Hydrogen in a lens-shaped cavity and an electric field

Hard paraboloids keep an electron to r + z < 3 and r − z < 6, with H = −½∇² − 1/r + 0.2z, in atomic units. Enclose E, the lowest level with L_z = 0, in the 3D continuum.

Bounds are rounded outwards (lower ones down, upper ones up), as are the least and greatest ratios before they are added. Gaps come from the printed numbers.

The cavity runs from z = −3 to 1.5, so the free atom gives E ≥ −0.5 − 0.6.

With ξ = r + z, η = r − z and ψ = f(ξ)g(η), r(H − ε)ψ/ψ = α(ξ) + β(η) − 1, where
  αf = −ξf″ − f′ + (0.05ξ² − ½εξ)f,
  βg = −ηg″ − g′ + (−0.05η² − ½εη)g.
For positive f and g that vanish at the wall, min α + min β ≥ 1 proves E ≥ ε, and max α + max β ≤ 1 proves E ≤ ε, since (H − ε)ψ/ψ then has one sign (Barta). Put ξ = 3t in f and η = 6t in g, with derivatives in t from now on. When a quotient's numerator and denominator are expanded in t^j(1 − t)^(n − j), it is a weighted mean of the ratios of their coefficients.

At ε = −0.6:
  6αf = −2t f″ − 2f′ + (5.4t + 2.7t²)f, and a finite α needs f″(1) = −f′(1),
  f = (1 − t)(9 − 9t + 5t² − t³) = 9 − 18t + 14t² − 6t³ + t⁴,
  α = (36 − 27.4t + 7.7t² + 2.7t³ + 8.1t⁴ − 2.7t⁵)/[6(9 − 9t + 5t² − t³)],
  with ratios 36/54 ≈ 0.667, 152.6/216 ≈ 0.706, 258.1/354 ≈ 0.729, 221.4/300 ≈ 0.738, 107/132 ≈ 0.811, 24.4/24 ≈ 1.017.
  3βg = −0.5t g″ − 0.5g′ + (5.4t − 5.4t²)g, and a finite β needs g″(1) = −g′(1),
  g = (1 − t)(4 − 5t + 5t² − 2t³) = 4 − 9t + 10t² − 7t³ + 2t⁴,
  β = (4.5 + 6.1t − 32.6t² + 54t³ − 37.8t⁴ + 10.8t⁵)/[3(4 − 5t + 5t² − 2t³)],
  with ratios 4.5/12 ≈ 0.375, 28.6/45 ≈ 0.636, 36.8/75 ≈ 0.491, 37.8/69 ≈ 0.548, 19.3/33 ≈ 0.585, 5/6 ≈ 0.833.
Since 0.66 + 0.37 > 1, E ≥ −0.6.

At ε = −0.2:
  6αf = −2t f″ − 2f′ + (1.8t + 2.7t²)f,
  f = (1 − t)(4 − 3t + t²) = 4 − 7t + 4t² − t³,
  α = (14 − 10.8t + 5.4t² − 6.3t³ + 2.7t⁴)/[6(4 − 3t + t²)],
  with ratios 14/24 ≈ 0.583, 45.2/78 ≈ 0.579, 57/96 ≈ 0.594, 28.1/54 ≈ 0.520, 5/12 ≈ 0.417.
  βg = −(1/6)t g″ − (1/6)g′ + (0.6t − 1.8t²)g,
  g = (1 − t)(2 + t² − t³) = 2 − 2t + t² − 2t³ + t⁴,
  β = (1/3 + (13/15)t − (14/15)t² + 0.6t³ − 2.4t⁴ + 1.8t⁵)/(2 + t² − t³),
  with ratios (1/3)/2 ≈ 0.167, (38/15)/10 ≈ 0.253, (88/15)/21 ≈ 0.279, (19/3)/22 ≈ 0.288, (17/15)/11 ≈ 0.103, (4/15)/2 ≈ 0.133.
Since 0.60 + 0.29 < 1, E ≤ −0.2.

Polynomials fitted to flatten α and β do better, and are checked exactly. Numerical solutions guide the fits and each ε. The ranges are taken at ε ≈ E, and gaps are relative to the free level's binding 1/2. Degree 2 gave no enclosure.
degree | range of α | range of β | lower | upper | relative gap | seconds
3 | 0.098 | 0.45 | −1.3 | −0.1 | 2.4 | 0.2
4 | 0.014 | 0.067 | −0.49 | −0.36 | 0.26 | 0.2
6 | 1.4e-4 | 0.0059 | −0.4087 | −0.4018 | 0.014 | 0.1
8 | 4.8e-7 | 9.0e-5 | −0.40491 | −0.40480 | 2.2e-4 | 0.2
11 | 6.5e-11 | 2.5e-7 | −0.40484759 | −0.40484731 | 5.6e-7 | 0.2
α and β approach the separation constants 0.6393 and 0.3607 (uncertified).

Varying the coefficient of z:
coefficient of z | lower | upper
−0.2 | −0.24694 | −0.24693
0 | −0.30897 | −0.30896
0.2 | −0.40485 | −0.40484
0.4 | −0.54403 | −0.54402
E is concave in that coefficient, so at 0.2 the chords give −0.70 ≤ ⟨z⟩ ≤ −0.47.